Order of two Bloch levels at X in a rectangular lattice with plane group pm

A particle in the infinite continuum has H = −∇² + V, with

V = 0.6 C₁ − 0.8 C₂ + 0.8 C₃
C₁ = cos y
C₂ = sin y
C₃ = cos x cos y

The coordinates are the phases bᵢ·r of the cell's reciprocal basis, so ∇² = ∂x² + 2∂y², with energies in units of ħ²b₁²/2m. Reciprocal vectors G = (h, j) have integer entries, and |G|² = h² + 2j².

At Bloch vector k = (1/2, 0), sector A is odd under (x, y) → (−x, y). Sector B is even under (−x, y). Bound their lowest levels, E_A and E_B, and Δ = E_B − E_A.

Bounds are rounded outwards (lower ones down, upper ones up). Percentages and bounds on Δ come from the printed numbers.

Term by term V ≥ −(0.6×1 + 0.8×1 + 0.8×1) = −2.2, and subdividing the cell proves V ≥ v = −1.62.

Sector A has symmetrized waves of kinetic energy 0.25, 2.25, 2.25, …, of which seven are needed.

function | kinetic energy t | mean square
f₁ = sin(x/2) | 0.25 | 1/2
f₂ = sin(x/2) sin y | 2.25 | 1/4
f₃ = sin(x/2) cos y | 2.25 | 1/4
f₄ = sin(3x/2) cos y | 4.25 | 1/4
f₅ = sin(x/2) sin 2y | 8.25 | 1/4
f₆ = sin(x/2) cos 2y | 8.25 | 1/4
f₇ = sin(3x/2) sin 2y | 10.25 | 1/4

C₁f₁ = f₃
C₂f₁ = f₂
C₃f₁ = −(1/2) f₃ + (1/2) f₄
Vf₁ = −0.8 f₂ + 0.2 f₃ + 0.4 f₄
C₁f₂ = (1/2) f₅
C₂f₂ = (1/2) f₁ − (1/2) f₆
C₃f₂ = −(1/4) f₅ + (1/4) f₇
Vf₂ = −0.4 f₁ + 0.1 f₅ + 0.4 f₆ + 0.2 f₇

So f₁ has energy θ = 0.25, and squared couplings (after normalization) w₂ = 0.8²/2 = 0.32, w₃ = 0.2²/2 = 0.02 and w₄ = 0.4²/2 = 0.08. Orthogonal to f₁ and f₂, H ≥ t + v ≥ 2.25 − 1.62 = 0.63. So E = 0.038 is a lower bound if the Schur complement of H − E on f₁ and f₂ is nonnegative. Each other function lowers that by at most the product of its couplings over t + v − E, which leaves 1/2 × [[a, b], [b, c]], with
a = 0.212 − 0.02/0.592 − 0.08/2.592 ≥ 0.1473
c = 1.106 − 0.085/6.592 − 0.02/8.592 ≥ 1.0907
b = −0.4
As a > 0 and ac ≥ b², E_A ≥ 0.038. From above, f₁ + u f₂ has energy (0.25 − 0.8 u + 1.125 u²)/(1 + 0.5 u²), and u = 0.37 gives E_A ≤ 0.102.

Sector B starts at t = 0.25, 2.25, 2.25, …, of which eight are needed.

function | t | mean square
g₁ = cos(x/2) | 0.25 | 1/2
g₂ = cos(3x/2) | 2.25 | 1/2
g₃ = cos(x/2) cos y | 2.25 | 1/4
g₄ = cos(x/2) sin y | 2.25 | 1/4
g₅ = cos(3x/2) cos y | 4.25 | 1/4
g₆ = cos(x/2) cos 2y | 8.25 | 1/4
g₇ = cos(x/2) sin 2y | 8.25 | 1/4
g₈ = cos(3x/2) cos 2y | 10.25 | 1/4

C₁g₁ = g₃
C₂g₁ = g₄
C₃g₁ = (1/2) g₃ + (1/2) g₅
Vg₁ = g₃ − 0.8 g₄ + 0.4 g₅
C₁g₃ = (1/2) g₁ + (1/2) g₆
C₂g₃ = (1/2) g₇
C₃g₃ = (1/4) g₁ + (1/4) g₂ + (1/4) g₆ + (1/4) g₈
Vg₃ = 0.5 g₁ + 0.2 g₂ + 0.5 g₆ − 0.4 g₇ + 0.2 g₈

Here θ = 0.25, and w₃ = 1²/2 = 0.5, w₄ = 0.8²/2 = 0.32 and w₅ = 0.4²/2 = 0.08. Keeping g₁ and g₃, with E = −0.321 below 2.25 − 1.62:
a = 0.571 − 0.32/0.951 − 0.08/2.951 ≥ 0.2074
c = 1.2855 − 0.04/0.951 − 0.205/6.951 − 0.02/8.951 ≥ 1.2117
b = 0.5
As a > 0 and ac ≥ b², E_B ≥ −0.321. From above, g₁ + u g₃ has energy (0.25 + u + 1.125 u²)/(1 + 0.5 u²), and u = −0.45 gives E_B ≤ 0.026.

So far −0.423 ≤ Δ ≤ −0.012, which already puts B lower. Now let P project on a sector's n functions of least kinetic energy, listed above or not. Ritz's upper bound ignores the rest. Schur's lower bound keeps the couplings to them, but lowers V to −1.62 among them. Aronszajn's lowers W = V + 1.62 ≥ 0 to WP(PWP)⁻¹PW, and also bounds the second level, which Temple's inequality needs.

sector | n | Ritz (upper) | Schur | Aronszajn | Temple | (upper − best lower)/splitting | time
A | 1 | 0.25 | −0.20 | −0.13 | −0.86 | 191% | 3 ms
A | 4 | 0.093 | 0.059 | 0.061 | 0.035 | 16% | 3 ms
A | 11 | 0.07234 | 0.07147 | 0.07150 | 0.06812 | 0.42% | 4 ms
A | 25 | 0.07161223 | 0.07161201 | 0.07161201 | 0.07160950 | 0.00011% | 4 ms
B | 1 | 0.25 | −0.51 | −0.33 | −2.12 | 291% | 3 ms
B | 4 | −0.101 | −0.140 | −0.136 | −0.176 | 18% | 3 ms
B | 11 | −0.1267 | −0.1281 | −0.1280 | −0.1325 | 0.65% | 3 ms
B | 25 | −0.12780624 | −0.12780655 | −0.12780655 | −0.12780977 | 0.00016% | 4 ms

Hence −0.19941878 ≤ Δ ≤ −0.19941825, and B is lower. Among all the levels at this k (uncertified), E_A is band 2 and E_B is band 1.

First-order perturbation theory gives Δ = 0, missing the splitting. Second order gives 0.25 − 0.34/2 − 0.08/4 ≈ 0.060 for A, which is provably too low, by about 5.8% of |Δ|. For B it gives 0.25 − 0.82/2 − 0.08/4 ≈ −0.180, which is provably too low, by about 26% of |Δ|.

Against E_A ≈ 0.071612, at n = 11 the Ritz value, 0.072340, is 0.000728 too high and the Schur bound, 0.071475, is 0.000137 too low. The omitted part of the state has mean kinetic energy 10.3 and mean potential −0.03 (uncertified), where the bound assumes −1.62. Giving every omitted function the least of their kinetic energies, 10.25, makes the Schur bound 0.071466, which multiplies its error by 1.1. Using the floor −2.2 instead makes the Schur bound 0.071412, which multiplies its error by 1.5.